H in a magnetic field of 1.5 and in a tube of radius 2, odd in z: from a local energy fitted at a few configurations to a proof

An electron moves at distance r from a charge 1 fixed at the origin, and at distance ρ from the z axis. A magnetic field of strength 1.5 is parallel to z. In the symmetric gauge, and with spin left out, it adds 1.5²/8 times the squared distance from the axis. A hard wall confines it to ρ ≤ 2. E is the lowest level with angular momentum 0 about the z axis that is odd in z. In atomic units
  H = −∇²/2 + V, with V = 9ρ²/32 − 1/r.
A large variational calculation gives E ≈ 0.648800 (computed). The task is to prove a lower bound without a basis set.

The configurations are 0 ≤ ρ ≤ r with ρ ≤ 2. The lowest state is unique and has no nodes beyond those that its symmetry forces, so it is χ times a function of r and ρ, where χ = z. As ∇²χ = 0, ∇²(χf) = χΔf, where Δf = ∇²f + 2∇χ·∇f/χ. Then
  |∇r|² = 1, |∇ρ|² = 1, ∇r·∇ρ = ρ/r, Δr = 4/r, Δρ = 1/ρ.

The local energy of φ = χ exp(−S) is
  W = Hφ/φ = V + ΔS/2 − |∇S|²/2.
For any state ψ of this form, integration by parts gives ⟨ψ|H − W|ψ⟩ = ∫|∇ψ − ψ∇φ/φ|²/2 ≥ 0, so E ≥ inf W (Barta's inequality). Here S must be finite inside the region. It may have cusps, but no kink across a surface, which would add a delta function to W. It is easy to choose the coefficients that maximize the lowest W on a sample of configurations, but that proves nothing, since the optimum tends to push W down wherever it is not sampled. So minimize W numerically to find a counterexample, a simple configuration where W is lower, add it to the sample, and optimize again. The coefficients are rounded one at a time, optimizing the rest again. Rounding can lower W a little. The final bound is a round number just below inf W, and its gap to E comes from the printed numbers. Where W can diverge, the constraint is that its leading coefficient is not negative. Limits are for ε → 0⁺.

Take S = αr + β ln(4 − ρ²) + γrρ²/(3 + r) + δρ⁴ + η ln(20 + r² − ρ²), for which
  ∂S/∂r = α + 2ηr/(20 + r² − ρ²) + γρ²/(3 + r) − γrρ²/(3 + r)²,
  ∂S/∂ρ = 4δρ³ − 2ηρ/(20 + r² − ρ²) + 2γrρ/(3 + r) − 2βρ/(4 − ρ²),
  ΔS = 4α/r + 16δρ² + 6η/(20 + r² − ρ²) − 4ηr²/(20 + r² − ρ²)² + 4ηρ²/(20 + r² − ρ²)² + 4γr/(3 + r) + 8γρ²/(r(3 + r)) − 10γρ²/(3 + r)² + 2γrρ²/(3 + r)³ − 4β/(4 − ρ²) − 4βρ²/(4 − ρ²)².
The last three terms of S were picked by scanning about 70 simple ones, with constants sized from the variational wave function. That scan already optimized S over all configurations, and proved E ≥ 0.621 with
  S = 0.557r − 0.99 ln(4 − ρ²) + 0.285rρ²/(3 + r) − 0.019ρ⁴ + 0.5 ln(20 + r² − ρ²).
Here the coefficients are found again from a sample, and the known optimum's gap to E sets how finely to round, and when to stop.

Begin with a sample of typical configurations, drawn at random from the variational wave function and moved to the nearest points of a coarse grid:
  r = 2.4, ρ = 0.4 (at 10° to the axis): W ≈ −0.372 + 0.833α − 0.543β + 0.913γ + 1.28δ + 0.1η − (0.707α − 0.0246β + 0.0535γ + 0.0302δ + 0.129η)² − (0.145β − 0.248γ − 0.178δ + 0.0218η)²
  r = 1.4, ρ = 1 (at 46° to the axis): W ≈ −0.433 + 1.43α − 0.889β + 1.04γ + 8δ + 0.139η − (0.707α − 0.337β + 0.431γ + 2.02δ + 0.0463η)² − (0.33β − 0.315γ − 1.98δ + 0.0472η)²
  r = 1, ρ = 1 (perpendicular to the axis): W ≈ −0.7188 + 2α − 0.8889β + 1.203γ + 8δ + 0.15η − (0.7071α − 0.4714β + 0.4861γ + 2.828δ)²
  r = 1, ρ = 0 (along the axis): W = −α²/2 − 2αη/21 − 2η²/441 + 2α − β/2 + γ/2 + 61η/441 − 1
  r = 3, ρ = 1 (at 19° to the axis): W ≈ −0.05208 + 0.6667α − 0.8889β + 1.097γ + 8δ + 0.08673η − (0.7071α − 0.1571β + 0.2946γ + 0.9428δ + 0.1347η)² − (0.4444β − 0.6667γ − 2.667δ + 0.04762η)²
  r = 1.4, ρ = 0.4 (at 17° to the axis): W ≈ −0.6693 + 1.429α − 0.5425β + 0.7016γ + 1.28δ + 0.13η − (0.7071α − 0.04209β + 0.06896γ + 0.05172δ + 0.08341η)² − (0.1412β − 0.1725γ − 0.1735δ + 0.02487η)²

Round 1. The best coefficients for the sample are about η = 5.5, δ = 0.15, γ = −0.37, β = −2.784 and α = 0.049, and the lowest W in it is then 0.901. That is above the computed E, so W must be lower somewhere else.
A counterexample is r = 2, ρ = 2 − ε (at the wall, perpendicular to the axis), where
  ε²W → −β²/2 − β/2.
With these coefficients that is −2.5, so W → −∞. Add it to the sample.

Round 2. The best coefficients for the sample are about η = 1.2, δ = 0.21, γ = 0.313, β = −0.988 and α = 0.699, and the lowest W in it is then 0.883. That is above the computed E, so W must be lower somewhere else.
A counterexample is r = 4, ρ = 1.998 (at 30° to the axis), where
  W ≈ 0.8728 + 0.5α − 125100β + 1.352γ + 31.94δ + 0.07029η − (0.7071α − 176.5β + 0.9793γ + 11.27δ + 0.1326η)² − (306.1β − 1.399γ − 19.54δ + 0.07648η)².
With these coefficients that is −2150. Add it to the sample.

Round 3. The best coefficients for the sample are about η = 1.1, δ = 0.203, γ = 0.326, β = −0.971 and α = 0.705, and the lowest W in it is then 0.883. That is above the computed E, so W must be lower somewhere else.
A counterexample is r = 4, ρ = 1.996 (at 30° to the axis), where
  W ≈ 0.870505 + 0.5α − 31312.6β + 1.35193γ + 31.8721δ + 0.0702579η − (0.707107α − 88.1233β + 0.97737γ + 11.2235δ + 0.132693η)² − (153.042β − 1.39784γ − 19.4915δ + 0.0764062η)².
With these coefficients that is −862. Add it to the sample.

Round 4. The best coefficients for the sample are about η = 1.1, δ = 0.214, γ = 0.33, β = −0.938 and α = 0.717, and the lowest W in it is then 0.881. That is above the computed E, so W must be lower somewhere else.
A counterexample is r = 4, ρ = 1.992 (at 30° to the axis), where
  W ≈ 0.86602 + 0.5α − 7843.8β + 1.3511γ + 31.745δ + 0.070203η − (0.70711α − 43.929β + 0.97346γ + 11.134δ + 0.1328η)² − (76.495β − 1.396γ − 19.387δ + 0.076266η)².
With these coefficients that is −438. Add it to the sample.

Round 5. The best coefficients for the sample are about η = 0.89, δ = 0.21, γ = 0.36, β = −0.872 and α = 0.741, and the lowest W in it is then 0.880. That is above the computed E, so W must be lower somewhere else.
A counterexample is r = 4, ρ = 1.98 (at 30° to the axis), where
  W ≈ 0.8526 + 0.5α − 1263β + 1.349γ + 31.36δ + 0.07004η − (0.7071α − 17.41β + 0.9618γ + 10.87δ + 0.1331η)² − (30.57β − 1.39γ − 19.08δ + 0.07584η)².
With these coefficients that is −198. Add it to the sample.

Round 6. The best coefficients for the sample are about η = 0.34, δ = 0.21, γ = 0.44, β = −0.67 and α = 0.817, and the lowest W in it is then 0.875. That is above the computed E, so W must be lower somewhere else.
A counterexample is r = 4, ρ = 1.96 (at 29° to the axis), where
  W ≈ 0.83045 + 0.5α − 318.85β + 1.3445γ + 30.733δ + 0.069775η − (0.70711α − 8.5746β + 0.94243γ + 10.435δ + 0.13367η)² − (15.254β − 1.3807γ − 18.565δ + 0.075137η)².
With these coefficients that is −74.7. Add it to the sample.

Round 7. The best coefficients for the sample are about η = −0.67, δ = 0.158, γ = 0.598, β = −0.361 and α = 0.904, and the lowest W in it is then 0.841. That is above the computed E, so W must be lower somewhere else.
A counterexample is r = 4, ρ = 1.92 (at 29° to the axis), where
  W ≈ 0.7868 + 0.5α − 81.35β + 1.336γ + 29.49δ + 0.06925η − (0.7071α − 4.156β + 0.9044γ + 9.609δ + 0.1347η)² − (7.596β − 1.361γ − 17.56δ + 0.07372η)².
With these coefficients that is −21.6. Add it to the sample.

Round 8. The best coefficients for the sample are about η = −0.88, δ = 0.062, γ = 0.58, β = −0.408 and α = 0.825, and the lowest W in it is then 0.741. That is above the computed E, so W must be lower somewhere else.
A counterexample is r = 1/ε + 1.9, ρ = 1.9 (far away, along the axis), where
  W tends to about 1.015 − 52.6β + 2γ + 28.88δ − (0.7071α)² − (6.89β − 2.687γ − 19.4δ)².
With these coefficients that is −5.97. Add it to the sample.

Round 9. The best coefficients for the sample are about η = −0.7, δ = 0.0245, γ = 0.49, β = −0.528 and α = 0.777, and the lowest W in it is then 0.675. That is above the computed E, so W must be lower somewhere else.
A counterexample is r = 1/ε + 1.8, ρ = 1.8 (far away, along the axis), where
  W tends to about 0.9113 − 13.85β + 2γ + 25.92δ − (0.7071α)² − (3.349β − 2.546γ − 16.5δ)².
With these coefficients that is −2.16. Add it to the sample.

Round 10. The best coefficients for the sample are about η = 0.065, δ = −0.0138, γ = 0.25, β = −0.992 and α = 0.68, and the lowest W in it is then 0.632.
A counterexample is r = 1.97, ρ = 1.97 (perpendicular to the axis), where
  W ≈ 0.58389 + 1.0152α − 563.98β + 1.655γ + 31.047δ + 0.15η − (0.70711α − 23.392β + 1.4376γ + 21.624δ)².
With these coefficients that is −3.17. Add it to the sample.

Round 11. The best coefficients for the sample are about η = 0.073, δ = −0.0138, γ = 0.255, β = −0.985 and α = 0.669, and the lowest W in it is then 0.632.
A counterexample is r = 1.94, ρ = 1.94 (perpendicular to the axis), where
  W ≈ 0.543049 + 1.03093α − 143.151β + 1.64572γ + 30.1088δ + 0.15η − (0.707107α − 11.6056β + 1.40459γ + 20.6514δ)².
With these coefficients that is −1.22. Add it to the sample.

Round 12. The best coefficients for the sample are about η = 0.1, δ = −0.014, γ = 0.266, β = −0.97 and α = 0.66, and the lowest W in it is then 0.631.
A counterexample is r = 1.9, ρ = 1.9 (perpendicular to the axis), where
  W ≈ 0.488997 + 1.05263α − 52.597β + 1.63306γ + 28.88δ + 0.15η − (0.707107α − 6.88976β + 1.36085γ + 19.4002δ)².
With these coefficients that is −0.172. Add it to the sample.

Round 13. The best coefficients for the sample are about η = 0.22, δ = −0.0155, γ = 0.281, β = −0.963 and α = 0.62, and the lowest W in it is then 0.630.
A counterexample is r = 1.8, ρ = 1.8 (perpendicular to the axis), where
  W ≈ 0.355694 + 1.11111α − 13.8504β + 1.59961γ + 25.92δ + 0.15η − (0.707107α − 3.34945β + 1.2529γ + 16.4954δ)².
With these coefficients that is 0.323. Add it to the sample.

Round 14. The best coefficients for the sample are about η = 0.32, δ = −0.0166, γ = 0.3, β = −0.946 and α = 0.583, and the lowest W in it is then 0.629.
A counterexample is r = 1.7, ρ = 1.7 (perpendicular to the axis), where
  W ≈ 0.2246 + 1.176α − 6.493β + 1.563γ + 23.12δ + 0.15η − (0.7071α − 2.166β + 1.147γ + 13.9δ)².
With these coefficients that is 0.557. Add it to the sample.

Round 15. The best coefficients for the sample are about η = 0.53, δ = −0.0192, γ = 0.284, β = −0.995 and α = 0.553, and the lowest W in it is then 0.628.
A counterexample is r = 2.5, ρ = 0.8 (at 19° to the axis), where
  W ≈ −0.22 + 0.8α − 0.709β + 0.999γ + 5.12δ + 0.1η − (0.707α − 0.108β + 0.209γ + 0.463δ + 0.124η)² − (0.319β − 0.487γ − 1.37δ + 0.0419η)².
With these coefficients that is 0.622. Add it to the sample.

Round 16. The best coefficients for the sample are about η = 0.48, δ = −0.019, γ = 0.285, β = −0.992 and α = 0.551, and the lowest W in it is then 0.624.
No configuration is much lower now. With S = 0.551r − 0.992 ln(4 − ρ²) + 0.285rρ²/(3 + r) − 0.019ρ⁴ + 0.48 ln(20 + r² − ρ²), the inequality W ≥ 0.621, with its denominators cleared, was verified rigorously for all configurations by Bernstein subdivision. That proves E ≥ 0.621, which leaves a gap of 0.028 to the computed E. This bound is the same as the one that the scan had already proved. Without rounding, the lowest W in the sample could reach 0.624 (computed). So no coefficients can give more than about that, and the rest of the gap needs more terms.